Where Temple's bound loses for ¹Σ⁺, ³Σ⁺ and ³Π in FLi¹⁰⁺ at R = 0.5 bohr

Two electrons move in the continuum around fixed nuclei: F and Li are a distance R apart, where R = 0.5. In atomic units Ĥ = h₁ + h₂ + 1/r₁₂, with h = −∇²/2 − 9/r_F − 3/r_Li. Energies omit the nuclear repulsion, 27/0.5 = 54. The point group is C∞v, of whose rotations about the z axis only multiples of 45° are used to sort the states. In each of the sectors ¹Σ⁺ (totally symmetric), ³Σ⁺ and ³Π (transforming like x), the levels are E₀ ≤ E₁ ≤ …, with each multiplet counted once. How is a trial function's residual spread over kinetic energy, and what does weighting it gain?

Bounds are rounded outwards (lower ones and ρ down, upper ones up), and gaps and percentages come from the printed numbers. Gaps, w and w·m are rounded up, and shares of ‖r‖² down.

Certified lower bounds on the levels of h include −46.566 (1σ), −19.716 (2σ), −14.982 (1π), −13.657 (3σ), −8.961 (4σ), −8.138 (2π) and −7.083 (3π). Their sums bound the levels of Ĥ, as the repulsion is positive. Bazley's projection, 1/r₁₂ ≥ (Q r₁₂ Q)⁻¹ with Q spanned by the pairs of 44 orbitals, restores part of it:

sector | some low configurations without repulsion | Bazley's E₀ ≥ | Bazley's E₁ ≥
¹Σ⁺ | (1σ)² −93.132, 1σ 2σ −66.282, 1σ 3σ −60.223 | −88.078 | −63.912
³Σ⁺ | 1σ 2σ −66.282, 1σ 3σ −60.223, 1σ 4σ −55.527 | −64.241 | −58.395
³Π | 1σ 1π −61.548, 1σ 2π −54.704, 1σ 3π −53.649 | −59.464 | −53.466

For a normalized ψ of K symmetrized correlated Gaussians, λ = ⟨Ĥ⟩ is an upper bound and r = (Ĥ − λ)ψ is the residual. If λ < ρ ≤ E₁, then (Ĥ − E₀)(Ĥ − ρ) ≥ 0, which gives Temple's E₀ ≥ λ − ‖r‖²/(ρ − λ). Even with half its kinetic energy, h is certified to stay above −90. So with T the electrons' kinetic energy and any s > 0, Ĥ + c ≥ (T + s)/2 for c = 180 + s/2. Dividing the product by Ĥ + c discounts the residual's short wavelengths, and gives the weighted bound E₀ ≥ λ − μ(ρ + c)/(ρ − λ) for a certified μ ≥ 2⟨r|(T + s)⁻¹|r⟩. Both norms are rounded up far enough to cover the rounding of λ.

Both norms come from m(t) = ⟨r|exp(−tT)|r⟩, in which kinetic energies above about 1/t are damped: ‖r‖² = m(0), and μ must be at least 2∫exp(−st)m(t)dt over t > 0. That integrand is convex, so trapezoids overestimate it, and any μ ≥ Σ w·m will do. The weight w is exp(−st) times the lengths of the intervals beside t, with 2/s for the unbounded one. Each sector's first table has m for several bases, and that sum for the largest, all rounded up. Its second compares some smaller bases' gaps with their error, estimated by the height δ of their λ above the best one.

¹Σ⁺ has ρ = −63.92, s = 50 and c = 205:

t | m, K = 8 | m, K = 32 | m, K = 128 | w | w·m
0 | 1060 | 180 | 37.4 | 1.00×10⁻⁸ | 3.74×10⁻⁷
1×10⁻⁸ | not computed | not computed | 13.0 | 5.00×10⁻⁸ | 6.50×10⁻⁷
5×10⁻⁸ | not computed | not computed | 2.99 | 1.90×10⁻⁷ | 5.69×10⁻⁷
2×10⁻⁷ | not computed | not computed | 0.573 | 9.50×10⁻⁷ | 5.45×10⁻⁷
1×10⁻⁶ | not computed | 24.6 | 0.152 | 4.80×10⁻⁶ | 7.30×10⁻⁷
5×10⁻⁶ | 508 | 7.71 | 0.0455 | 1.90×10⁻⁵ | 8.65×10⁻⁷
2×10⁻⁵ | 227 | 2.86 | 0.0151 | 9.50×10⁻⁵ | 1.44×10⁻⁶
0.0001 | 49.7 | 0.769 | 0.00337 | 0.000478 | 1.62×10⁻⁶
0.0005 | 12.7 | 0.171 | 0.000723 | 0.00186 | 1.35×10⁻⁶
0.002 | 3.36 | 0.0448 | 0.000151 | 0.00860 | 1.30×10⁻⁶
0.01 | 0.452 | 0.00651 | 1.71×10⁻⁵ | 0.0292 | 5.00×10⁻⁷

The sum is at most 9.95×10⁻⁶. With μ = 9.95×10⁻⁶ and λ = −87.6739215 the gap is 9.95×10⁻⁶·141.08/23.7539215 ≤ 0.0000591, against Temple's 37.4/23.7539215 ≤ 1.58. So E₀ ∈ [−87.6739806, −87.6739215].

K | λ | δ | ‖r‖² | μ | Temple gap/δ | weighted gap/δ
1 | −80.233 | 7.44 | 3760 | 13.7 | 31 | 16
2 | −85.918 | 1.76 | 3300 | 3.69 | 85 | 13
4 | −87.231 | 0.443 | 2240 | 0.965 | 217 | 13
8 | −87.621 | 0.0529 | 1060 | 0.127 | 845 | 14

³Σ⁺ has ρ = −58.4, s = 50 and c = 205:

t | m, K = 16 | m, K = 64 | m, K = 256 | w | w·m
0 | 571 | 96.2 | 22.3 | 5.00×10⁻⁸ | 1.12×10⁻⁶
5×10⁻⁸ | not computed | not computed | 2.27 | 2.00×10⁻⁷ | 4.54×10⁻⁷
2×10⁻⁷ | not computed | not computed | 0.497 | 9.50×10⁻⁷ | 4.73×10⁻⁷
1×10⁻⁶ | not computed | 11.7 | 0.130 | 4.80×10⁻⁶ | 6.24×10⁻⁷
5×10⁻⁶ | not computed | 3.71 | 0.0452 | 1.90×10⁻⁵ | 8.59×10⁻⁷
2×10⁻⁵ | 123 | 1.37 | 0.0190 | 9.50×10⁻⁵ | 1.81×10⁻⁶
0.0001 | 37.1 | 0.390 | 0.00706 | 0.000478 | 3.38×10⁻⁶
0.0005 | 10.9 | 0.109 | 0.00200 | 0.00186 | 3.72×10⁻⁶
0.002 | 3.32 | 0.0267 | 0.000518 | 0.00860 | 4.46×10⁻⁶
0.01 | 0.575 | 0.00379 | 6.95×10⁻⁵ | 0.0292 | 2.03×10⁻⁶

The sum is at most 1.90×10⁻⁵. With μ = 1.90×10⁻⁵ and λ = −64.216950 the gap is 1.90×10⁻⁵·146.6/5.816950 ≤ 0.000479, against Temple's 22.3/5.816950 ≤ 3.84. So E₀ ∈ [−64.217429, −64.216950].

K | λ | δ | ‖r‖² | μ | Temple gap/δ | weighted gap/δ
2 | −62.001 | 2.22 | 2050 | 3.29 | 256 | 60
4 | −63.241 | 0.976 | 1450 | 1.13 | 307 | 35
8 | −63.931 | 0.286 | 1040 | 0.494 | 657 | 46
16 | −64.164 | 0.0530 | 571 | 0.107 | 1869 | 51

³Π has ρ = −53.47, s = 50 and c = 205 (its Gaussians also reach ³Φ, which Bazley's bound puts above −50.318):

t | m, K = 16 | m, K = 64 | m, K = 256 | w | w·m
0 | 345 | 58.6 | 25.1 | 2.00×10⁻⁷ | 5.02×10⁻⁶
2×10⁻⁷ | not computed | not computed | 0.839 | 1.00×10⁻⁶ | 8.39×10⁻⁷
1×10⁻⁶ | not computed | 3.34 | 0.175 | 4.80×10⁻⁶ | 8.40×10⁻⁷
5×10⁻⁶ | 97.5 | 1.10 | 0.0630 | 1.90×10⁻⁵ | 1.20×10⁻⁶
2×10⁻⁵ | 33.0 | 0.413 | 0.0248 | 9.50×10⁻⁵ | 2.36×10⁻⁶
0.0001 | 10.1 | 0.153 | 0.00858 | 0.000478 | 4.11×10⁻⁶
0.0005 | 2.82 | 0.0564 | 0.00332 | 0.00186 | 6.18×10⁻⁶
0.002 | 0.833 | 0.0170 | 0.00117 | 0.00860 | 1.01×10⁻⁵
0.01 | 0.161 | 0.00252 | 0.000197 | 0.0292 | 5.76×10⁻⁶

The sum is at most 3.65×10⁻⁵. With μ = 3.65×10⁻⁵ and λ = −59.434366 the gap is 3.65×10⁻⁵·151.53/5.964366 ≤ 0.000928, against Temple's 25.1/5.964366 ≤ 4.21. So E₀ ∈ [−59.435294, −59.434366].

K | λ | δ | ‖r‖² | μ | Temple gap/δ | weighted gap/δ
2 | −57.703 | 1.73 | 1840 | 2.74 | 251 | 57
4 | −58.985 | 0.449 | 1330 | 0.796 | 537 | 49
8 | −59.338 | 0.0964 | 706 | 0.155 | 1248 | 42
16 | −59.420 | 0.0144 | 345 | 0.0287 | 4027 | 51

At most 2.72 m(t) of ‖r‖² can lie at kinetic energies T < 1/t, so the rest lies higher. That share is shown for the largest basis, using a lower bound on its ‖r‖². The table also gives the factors by which the error and the two norms fall as K grows, and the enclosure's width relative to the ionization energy (the ion's ground energy, from a separate trial function, less this level's upper bound: −46.560 + 87.673 = 41.113 for ¹Σ⁺, −46.560 + 64.216 = 17.656 for ³Σ⁺, −46.560 + 59.434 = 12.874 for ³Π).

sector | share of ‖r‖² | K | δ falls by | μ by | ‖r‖² by | width | seconds for the largest basis
¹Σ⁺ | 1 − 2.72·2.99/37.3 ≥ 78% at T > 20000000 | 2 → 8 | 33 | 29 | 3.1 | 0.00014% | 13
³Σ⁺ | 1 − 2.72·2.27/22.2 ≥ 72% at T > 20000000 | 4 → 16 | 18 | 11 | 2.5 | 0.0027% | 42
³Π | 1 − 2.72·0.839/24.9 ≥ 90% at T > 5000000 | 4 → 16 | 31 | 28 | 3.9 | 0.0072% | 44